Sum-rule bounds on the π polarizability of furazan

Furazan, C₂H₂N₂O, is the planar ring O–N–CH–CH–N, numbered 1 to 5 in that order. The ring atoms lie on a circle in the yz plane, with z pointing from its centre to O1 and numbers increasing from +z towards +y, and outside bonds are radial. Its bonds, and their symmetric copies, are O1–N2 = 1.36, N2–C3 = 1.30, C3–C4 = 1.44 and C–H = 1.09 Å. Ĥ is the Coulomb Hamiltonian of 6 π electrons (30 more are frozen) in 5 orbitals: π₁² π₂² π₃² of Hartree–Fock (RHF) in cc-pVDZ, and the 2 virtual π combinations closest to the STO-3G space. Its rounded integrals define a finite-basis problem, not the continuum one. Energies are in Eh, with totals counted from E(RHF) = −260.562 Eh. The Fock levels are π₁ −0.695 (54% on O1), π₂ −0.452 (34% on O1), π₃ −0.431 (36% each on N2 and N5), π₄ 0.167 (30% each on N2 and N5) and π₅ 0.299 (36% each on C3 and C4). Percentages are uncertified weights of orbitals on atoms and, below, of vectors in excitations i → a of the RHF determinant (only the largest are listed).

ψ is the lowest of 28 ¹A₁ states (in C₂v). An excited state n, at ω above it, has strength s = |⟨n|Z|ψ⟩|², where Z sums the electrons' coordinates. Bound α_zz = 2Σs/ω, and likewise α_yy, in atomic units, from the sums m_k = Σsωᵏ, which are expectation values in ψ, and a sharp floor under ω. Bounds are rounded outwards. Widths are taken from the printed bounds; other table entries, intermediate steps and diagnostics use unrounded values.

Z takes ψ into 27 excited ¹A₁ states, as 58% π₂ → π₄ and 35% π₃ → π₅. The lowest (46% π₂ → π₄) has ω ≥ Δ = 0.313. Both ψ and Δ come from an untimed diagonalization, and are then verified. The sums are m₀ = 3.27112, m₁ = 1.62634, m₂ = 0.834841 and m₃ = 0.445471. Putting every ω at Δ gives Unsöld's α_zz ≤ 2m₀/Δ = 6.5422/0.313 ≈ 21.0. The mean is a₁ = m₁/m₀ = 0.49718, so by convexity α_zz ≥ 6.5422/0.49718 ≈ 13.15. With the variance b₁² = m₂/m₀ − a₁² ≈ 0.00803, the worst case is a 2×2 matrix with elements a₁, b₁ and a* that has one level at Δ. That needs a* = 0.313 + 0.00803/(0.49718 − 0.313) ≈ 0.3566, so α_zz ≤ 6.5422/(0.49718 − 0.00803/0.3566) ≈ 13.79. From m₃ the true element is a₂ ≈ 0.6608, and 6.5422/(0.49718 − 0.00803/0.6608) ≈ 13.48 is a lower bound again. In general the sums through m_2k fix k Lanczos steps, and α_zz = 2m₀/(a₁ − b₁²/(a₂ − b₂²/…)). As the derivatives of 1/ω alternate in sign, this is too low when cut off after a_k (Gauss), and too high when closed by the a* that puts a pole at Δ (Radau):
k | a_k | b_k | a* | α_zz ≥ | ≤ | width/middle
1 | 0.4972 | 0.08959 | 0.3566 | 13.15 | 13.79 | 4.8%
2 | 0.6608 | 0.3188 | 0.6470 | 13.48 | 13.60 | 0.89%
3 | 0.9093 | 0.3668 | 0.8262 | 13.557 | 13.577 | 0.15%
4 | 1.363 | 0.5669 | 0.9116 | 13.5677 | 13.5722 | 0.033%
5 | 1.294 | 0.6387 | 1.381 | 13.5705 | 13.5717 | 0.0088%

The 5 steps take 0.5 ms. At k = 2, Gauss puts the rounded strengths 2.738 at 0.458 and 0.533 at 0.700, and Radau 0.360 at 0.313, 2.853 at 0.511 and 0.058 at 0.981. The uncertified spectrum's main lines are 0.240 at 0.313 (46% π₂ → π₄), 1.49 at 0.456 (32% π₂ → π₄) and 1.44 at 0.550 (49% π₃ → π₅). Radau's pole at Δ gives 17% of its bound, and the real level 11% of α_zz. The upper side has 21% of the unrounded slack. The oscillator strengths sum to 2m₁ = 3.25, against 6 active electrons.

Y takes ψ into 22 excited ¹B₂ states, as 61% π₃ → π₄ and 29% π₂ → π₅. The lowest (88% π₃ → π₄) has ω ≥ Δ = 0.426. Here m₀ = 1.850, so α_yy ≤ 3.699/0.426 ≈ 8.69, and then:
k | a_k | b_k | a* | α_yy ≥ | ≤ | width/middle
1 | 0.4801 | 0.07262 | 0.5234 | 7.70 | 7.88 | 2.3%
2 | 0.9049 | 0.3905 | 0.8257 | 7.799 | 7.825 | 0.33%
3 | 1.132 | 0.4592 | 1.115 | 7.8163 | 7.8205 | 0.054%

By each table's last row, the difference α_zz − α_yy lies in [5.7500, 5.7554], and its sign is settled at k = 1. At a frequency ν < 0.313, 2/ω becomes 1/(ω − ν) + 1/(ω + ν). At k = 5, the ν² coefficient of α_zz lies in [64.71, 64.90], and α_zz(ν) in:
ν | k = 1 | k = 2 | k = 5
0.094 | [13.64, 14.49] | [14.04, 14.22] | [14.1723, 14.1759]
0.19 | [15.4, 17.5] | [16.10, 16.74] | [16.533, 16.570]
0.28 | [19.2, 33.4] | [20.9, 27.7] | [23.9, 25.6]